Ising star of seven spins with a uniform cavity mode

With Pauli matrices X, Y, Z, and no cut-off on the quanta, whose energy is the unit,
H = h + a†a + gV(a + a†), g = 0.2,
h = 0.25(X₁ + X₂ + X₃ + X₄ + X₅ + X₆ + X₇) − 0.5(Z₁Z₂ + Z₁Z₃ + Z₁Z₄ + Z₁Z₅ + Z₁Z₆ + Z₁Z₇),
V = X₁ + X₂ + X₃ + X₄ + X₅ + X₆ + X₇.
Enclose the lowest energy E.

Bounds are rounded outwards (lower ones down, upper ones up). Gaps come from the printed numbers.

h has the lowest level −3.368. With |A|² = A†A, dropping |a + gV|² leaves h − 0.04V² ≥ −4.375, where
V² = 7 + 2(X₁X₂ + X₁X₃ + X₁X₄ + X₁X₅ + X₁X₆ + X₁X₇ + X₂X₃ + X₂X₄ + X₂X₅ + X₂X₆ + X₂X₇ + X₃X₄ + X₃X₅ + X₃X₆ + X₃X₇ + X₄X₅ + X₄X₆ + X₄X₇ + X₅X₆ + X₅X₇ + X₆X₇).
The bound ignores the commutators
C = [h, V] = −i(Y₁Z₂ + Z₁Y₂ + Y₁Z₃ + Z₁Y₃ + Y₁Z₄ + Z₁Y₄ + Y₁Z₅ + Z₁Y₅ + Y₁Z₆ + Z₁Y₆ + Y₁Z₇ + Z₁Y₇),
D = [V, C] = −4(Y₁Y₂ − Z₁Z₂ + Y₁Y₃ − Z₁Z₃ + Y₁Y₄ − Z₁Z₄ + Y₁Y₅ − Z₁Z₅ + Y₁Y₆ − Z₁Z₆ + Y₁Y₇ − Z₁Z₇),
C†C = 12 + 2(X₁X₂ + X₁X₃ + X₁X₄ + X₁X₅ + X₁X₆ + X₁X₇ + Y₂Y₃ + Z₂Z₃ + Y₂Y₄ + Z₂Z₄ + Y₂Y₅ + Z₂Z₅ + Y₂Y₆ + Z₂Z₆ + Y₂Y₇ + Z₂Z₇ + Y₃Y₄ + Z₃Z₄ + Y₃Y₅ + Z₃Z₅ + Y₃Y₆ + Z₃Z₆ + Y₃Y₇ + Z₃Z₇ + Y₄Y₅ + Z₄Z₅ + Y₄Y₆ + Z₄Z₆ + Y₄Y₇ + Z₄Z₇ + Y₅Y₆ + Z₅Z₆ + Y₅Y₇ + Z₅Z₇ + Y₆Y₇ + Z₆Z₇).

Eigenstates have ⟨[H, Va]⟩ = ⟨(C − V)a − gV²⟩ = 0. Adding cg times this and its adjoint turns the square into |a + g(1 − c)V − gcC|², and leaves h − g²[(1 + c²)V² − c(1 − c)D + c²C†C]. Its lowest level, a lower bound on E for any c, is at least −4.358 at c = 0.03, −4.349 at 0.05, −4.340 at 0.1, −4.348 at 0.15 and −4.372 at 0.2 (near the best of eleven values tried, 40 ms in all). For c = 0.1 the operator is
h − 0.0404V² + 0.0036D − 0.0004C†C.

The adiabatic bound works with the coordinate q = (a + a†)/2 instead. The zero-point energy of an oscillator of frequency κ gives a†a ≥ (1 − κ²)q² − (1 − κ)/2, and what is left can be minimized at each q. The lowest level of h + 0.4qV is concave in q, so it lies above its chords, and its slope is at most 2.8 in size. At q = −1.6, −1.4, …, 1.6 it is at least −3.863, −3.558, −3.314, −3.137, −3.031, −3.001, −3.05, −3.175, −3.369, −3.628, −3.949, −4.324, −4.744, −5.198, −5.677, −6.174, −6.683. With κ = 0.15 the worst piece is −2.695 − 2.485q + 0.9775q² − 0.425, at q ≈ 1.271, so E ≥ −4.700. A finer and wider grid gives −4.698 at κ = 0.15, and a coherent state at q = 1.25 gives E ≤ −4.236.

Ritz gives −3.777 with 1 quantum, −4.020 with 2, −4.229 with 4 and −4.27896 with 8. From below, E ≥ x if every 128×128 pivot Fₙ = h + n − x − (n + 1)g²VFₙ₊₁⁻¹V is positive, where a completed square shows Fₙ ≥ n/2 for large n. With that and Ritz at 21 quanta, E is in [−4.2792976, −4.2792975] (0.3 s). Relative to the shift from h's level (≈ 0.911) the gaps are 11% (square), 6.7% (commutator) and 46% (adiabatic).

uncertified means | h | V² | D | C†C
lowest level at c = 0 | −2.91 | 36.56 | 16.86 | 26.45
at c = 0.1 | −2.88 | 37.37 | 16.42 | 26.24
Ritz state, with ⟨a†a⟩ ≈ 1.4 | −2.79 | 38.62 | 15.32 | 25.81

As g varies, with the lower bounds on the left:
g | square | commutator (c) | adiabatic (κ) | E | coherent state
0.05 | −3.406 | −3.402 (0.15) | −3.532 (0.82) | [−3.397, −3.396] | −3.389
0.1 | −3.533 | −3.518 (0.15) | −3.752 (0.6) | [−3.497, −3.496] | −3.469
0.15 | −3.816 | −3.787 (0.15) | −4.091 (0.35) | [−3.741, −3.740] | −3.686
0.2 | −4.375 | −4.340 (0.1) | −4.698 (0.15) | [−4.280, −4.279] | −4.236
0.3 | −6.503 | −6.476 (0.05) | −6.904 (0.05) | [−6.430, −6.429] | −6.416
0.4 | −9.797 | −9.778 (0.03) | −10.238 (0.05) | [−9.747, −9.746] | −9.742